A particle in a wavy disc with the harmonics 2 and 4

A hard wall follows (0.6ρ cos t, ρ sin t), with ρ = 1 − 0.1 cos 2t + 0.05 cos 4t. Bound the lowest eigenvalue λ of the continuum −∇² inside.

Bounds, including those on the sums u and v, are rounded outwards (lower ones down, upper ones up). Percentages come from the printed bounds.

The area is 0.60375π, so Faber–Krahn gives λ ≥ 9.578. In polar coordinates, these two sums solve −∇²ψ = k²ψ exactly, for k = 3.44 and 3.47:

u = J₀(3.44r) − 0.77 J₂(3.44r) cos 2θ + 0.72 J₄(3.44r) cos 4θ + 1.8 J₆(3.44r) cos 6θ
v = J₀(3.47r) − 0.76 J₂(3.47r) cos 2θ + 0.69 J₄(3.47r) cos 4θ + 1.9 J₆(3.47r) cos 6θ

Along the part of the wall that symmetry doesn't repeat, with each term rounded to four decimals and left out if that gives zero:

t | r, θ | u on the wall | v on the wall
0° | 0.570, 0.0° | 0.2465 − 0.2649 + 0.0228 + 0.0019 = 0.0063 | 0.2367 − 0.2644 + 0.0225 + 0.0021 = −0.0031
7.5° | 0.577, 12.4° | 0.2335 − 0.2441 + 0.0154 + 0.0006 = 0.0054 | 0.2235 − 0.2436 + 0.0153 + 0.0006 = −0.0042
15° | 0.596, 24.1° | 0.1958 − 0.1869 − 0.0029 − 0.0020 = 0.0040 | 0.1855 − 0.1864 − 0.0029 − 0.0022 = −0.0060
22.5° | 0.626, 34.6° | 0.1365 − 0.1053 − 0.0238 − 0.0029 = 0.0045 | 0.1259 − 0.1049 − 0.0235 − 0.0032 = −0.0057
30° | 0.667, 43.9° | 0.0585 − 0.0122 − 0.0396 − 0.0005 = 0.0062 | 0.0477 − 0.0122 − 0.0391 − 0.0006 = −0.0042
37.5° | 0.719, 52.0° | −0.0356 + 0.0821 − 0.0454 + 0.0048 = 0.0059 | −0.0464 + 0.0816 − 0.0447 + 0.0053 = −0.0042
45° | 0.783, 59.0° | −0.1402 + 0.1700 − 0.0379 + 0.0114 = 0.0033 | −0.1505 + 0.1685 − 0.0373 + 0.0127 = −0.0066
52.5° | 0.858, 65.3° | −0.2434 + 0.2429 − 0.0140 + 0.0160 = 0.0015 | −0.2525 + 0.2400 − 0.0138 + 0.0177 = −0.0086
60° | 0.939, 70.9° | −0.3283 + 0.2917 + 0.0278 + 0.0127 = 0.0039 | −0.3351 + 0.2870 + 0.0273 + 0.0140 = −0.0068
67.5° | 1.019, 76.0° | −0.3810 + 0.3115 + 0.0831 − 0.0050 = 0.0086 | −0.3849 + 0.3048 + 0.0814 − 0.0056 = −0.0043
75° | 1.088, 80.9° | −0.4011 + 0.3077 + 0.1398 − 0.0368 = 0.0096 | −0.4021 + 0.2992 + 0.1368 − 0.0406 = −0.0067
82.5° | 1.134, 85.5° | −0.4018 + 0.2950 + 0.1821 − 0.0696 = 0.0057 | −0.4007 + 0.2853 + 0.1779 − 0.0767 = −0.0142
90° | 1.150, 90.0° | −0.3997 + 0.2886 + 0.1977 − 0.0838 = 0.0028 | −0.3978 + 0.2785 + 0.1930 − 0.0922 = −0.0185

A fine grid with a bound on the second derivative proves u ≥ 0.0014 and v ≤ −0.0029 on the whole wall. As v(0) = 1, a nodal domain of v lies inside, so λ ≤ 3.47² = 12.0409. If u were negative somewhere inside, that nodal domain would have the level 3.44², and so by Faber–Krahn an area of at least 0.4887π. For r ≤ 0.35, |Jₘ(x)| ≤ (x/2)ᵐ/m! gives u ≥ J₀(1.204) − 0.144 > 0. The remaining area 0.48125π is too small. So u is positive, and by Barta λ ≥ 3.44² = 11.8336. Linear programs for the coefficients, which must leave a margin for the gaps in the grid, give:

highest order | lower | upper | gap/upper | time
0 | 4.37 | none found | – | 0.2 s
2 | 10.6 | 12.8 | 17% | 0.2 s
4 | 11.73 | 12.23 | 4.1% | 0.4 s
8 | 11.890 | 11.969 | 0.66% | 0.4 s
14 | 11.924 | 11.936 | 0.10% | 0.7 s
22 | 11.9264 | 11.9334 | 0.059% | 0.9 s
34 | 11.9265 | 11.9333 | 0.057% | 1.2 s

The best lower bound, 11.9265, beats Faber–Krahn by 25%.